Bounds on ground-state correlations in the t–J model on the square lattice at n = 3/5

Spin-½ electrons move on an infinite two-dimensional lattice, and the operators c are projected so that no site is doubly occupied. The bond vectors, in the lattice basis, are (1,0), (0,1). Each site has four bonds.

  H = Σ_bonds [−t T_ij + J(S_i·S_j − (1/4) n_i n_j)],

with T_ij = Σ_σ (c†_iσ c_jσ + h.c.), n_i = n_i↑ + n_i↓ and S_i the spin at i. Here t = 1 and J = 1.5. There are n = 3/5 electrons per site, and e is the ground-state energy per site. What can be proved about ⟨n(00) n(01)⟩ and ⟨T(00,01)⟩ and about other local means, in any ground state averaged over the translations and point symmetries of H? Sites are named by position, so 10 is the site at (1,0).

Bounds and proved ranges are rounded outwards (lower ends down, upper ends up), and a tiny safety margin can shift even round values. Percentages and ratios come from the printed numbers.

Averaging also over spin rotations changes none of the means bounded here. The state's expectation values (moments) have the given density, and obey four more kinds of constraint. Minimizing and maximizing a mean over all symmetric moments that do so is a semidefinite program, whose dual certifies the range.

Positivity: ⟨O†O⟩ ≥ 0 for every O on one bond, and for all linear combinations of the following. Operators are taken from windows: those of radius 0 to 3, counted in bonds, around the sites 00 01 hold 2, 8, 18 and 32 sites. The largest supplies c_i. That of radius 2 supplies S_i; n_i; c†_i c_j; c_i c_j; ñ_i c_j; S_i c_j; S_i S_j. Here a pair i, j is a bond; ñ_i = n_i − 2/3. Adjoints and all spin components are included. These involve 605 moments and give e ≥ −1.538.

Energy: a ground state lies below every trial state. Uncorrelated sites, filled at random, have energy −0.27. A Fermi sea with one fixed spin direction on each site in a quadrupled cell (a net spin of 0.05 per site, densities that differ by up to 0.60 on equivalent sites) gives e ≤ −0.894. Separate strips holding 7/8 of the bonds, in matrix-product states of bond dimension 120, give e ≤ −1.257. So the moments' energy is held below −1.257.

Stationarity: ⟨[H, O]⟩ = 0 for every number-conserving O. A search among O of low degree gave no independent equations with no new moments.

Stability: the state is a ground state of H − μN for some chemical potential μ, so ⟨O†[H − μN, O]⟩ ≥ 0. This is imposed for linear combinations of one-site operators from the window of radius 2. Since μ is unknown, they have to conserve N. For Hermitian O it is the sum rule ⟨[O, [H, O]]⟩ ≥ 0:
  O = n(00) gives 4⟨T(00,01)⟩ ≥ 0;
  O = Sᶻ(00) gives ⟨T(00,01)⟩ − 4⟨S(00)·S(01)⟩ ≥ 0.

The table has the proved ranges as constraints are added, and then as some are weakened again.
constraints | ⟨n(00) n(01)⟩ | ⟨T(00,01)⟩ | seconds
single bonds and energy | 0.199 to 0.601 | −0.156 to 0.801 | <0.1
positivity and energy | 0.236 to 0.537 | 0.125 to 0.481 | 8
+ stationarity | 0.236 to 0.537 | 0.125 to 0.481 | 9
+ stability | 0.236 to 0.537 | 0.125 to 0.481 | 9
all four, with the mean-field ceiling −0.894 | 0.201 to 0.601 | −0.001 to 0.481 | 7
no energy ceiling | 0.199 to 0.601 | −0.001 to 0.481 | 5
no energy ceiling and no stability | 0.199 to 0.601 | −0.481 to 0.481 | 6
For ⟨n(00) n(01)⟩, stationarity leaves the range as it is. With no ceiling it is 1.3 times as wide. For ⟨T(00,01)⟩, stationarity leaves the range as it is. With no ceiling it is 1.4 times as wide, and there stability cuts 50% of the range.

With all constraints, the proved ranges are these, beside uncertified values.
mean | bonds apart | proved range | best trial state | mean field
⟨T(00,01)⟩ | 1 | 0.125 to 0.481 | 0.352 | 0.259
⟨T(00,11)⟩ | 2 | −0.258 to 0.442 | 0.150 | 0.018
⟨T(00,20)⟩ | 2 | −0.382 to 0.467 | 0.045 | 0.021
⟨S(00)·S(01)⟩ | 1 | −0.205 to −0.020 | −0.099 | −0.046
⟨S(00)·S(20)⟩ | 2 | −0.272 to 0.250 | 0.0003 | 0.025
⟨S(00)·S(11)⟩ | 2 | −0.260 to 0.250 | −0.002 | −0.020
⟨n(00) n(01)⟩ | 1 | 0.236 to 0.537 | 0.340 | 0.316
⟨n(00) n(11)⟩ | 2 | 0.172 to 0.561 | 0.353 | 0.320
⟨n(00) n(20)⟩ | 2 | 0.166 to 0.567 | 0.352 | 0.399

The sign of the spin correlation is antiferromagnetic for ⟨S(00)·S(01)⟩, and left open for ⟨S(00)·S(20)⟩ and ⟨S(00)·S(11)⟩. The ranges exclude none of the mean-field values. The energy itself is known to 28% of the 0.987 gained over the uncorrelated sites: −1.538 ≤ e ≤ −1.257.